An entropy bound for a polygonal well

(a) A particle in the plane has H = −∇² + N² (ħ²/2m = 1), where N = max[|y − 3x|, |−2x − 3y|]. Enclose its lowest energy E₀.
(b) As in (a), with N = max[|y − 6x|, |−2x − 3y|].

Bounds are rounded outwards (lower ones down, upper ones up). Percentage gaps come from the rounded numbers as printed.

(a) Cut the polygon N ≤ 1 into triangles from the origin, which come in opposite pairs. Half of the polygon's sides are
  y − 3x = 1 from (−2/11, 5/11) to (−4/11, −1/11): area 1/11, |∇N|² = 10
  −2x − 3y = 1 from (−4/11, −1/11) to (2/11, −5/11): area 1/11, |∇N|² = 13
So its area is A = 2(1/11 + 1/11) = 4/11, and |∇N|² has the mean μ = 2(10/11 + 13/11)/(4/11) = 23/2.

The logarithmic Sobolev inequality and Gibbs's principle give βE₀ ≥ 2 + ln(πβ/Z) for every β > 0, where Z = ∫exp(−βN²) = A/β. The best β makes the right side 2. The logarithmic Sobolev bound is E₀ ≥ 2√(π/A) = 2√(11π/4) = √11·√π > 5.87.

A maximum exceeds an average, so N² ≥ (1/2)(y − 3x)² + (1/2)(−2x − 3y)² = 13x²/2 + 3xy + 5y². With that oscillator's matrix M, E₀ ≥ √(tr M + 2√det M) = √(23/2 + 2√(121/4)) = 3√10/2 > 4.74, which is worse.

The state exp(−aN²/2) has the energy μa + 1/a. The best width of the trial state gives E₀ ≤ 2√μ = 2√(23/2) = √46 < 6.79.

So 5.87 ≤ E₀ ≤ 6.79, a gap of 14% of the upper bound. A grid gives about 6.03 (uncertified).

(b) Half of the polygon's sides are
  y − 6x = 1 from (−1/10, 2/5) to (−1/5, −1/5): area 1/20, |∇N|² = 37
  −2x − 3y = 1 from (−1/5, −1/5) to (1/10, −2/5): area 1/20, |∇N|² = 13
So its area is A = 2(1/20 + 1/20) = 1/5, and |∇N|² has the mean μ = 2(37/20 + 13/20)/(1/5) = 25.

The logarithmic Sobolev bound is E₀ ≥ 2√(π/A) = 2√(5π) = 2√5·√π > 7.92.

A maximum exceeds an average, so N² ≥ (2/3)(y − 6x)² + (1/3)(−2x − 3y)² = 76x²/3 − 4xy + 11y²/3. With that oscillator's matrix M, E₀ ≥ √(tr M + 2√det M) = √(29 + 2√(800/9)) = √(29 + 40√2/3) > 6.91, which is worse.

The best width of the trial state gives E₀ ≤ 2√μ = 2√25 = 10.

So 7.92 ≤ E₀ ≤ 10.00, a gap of 21% of the upper bound. A grid gives about 8.56 (uncertified).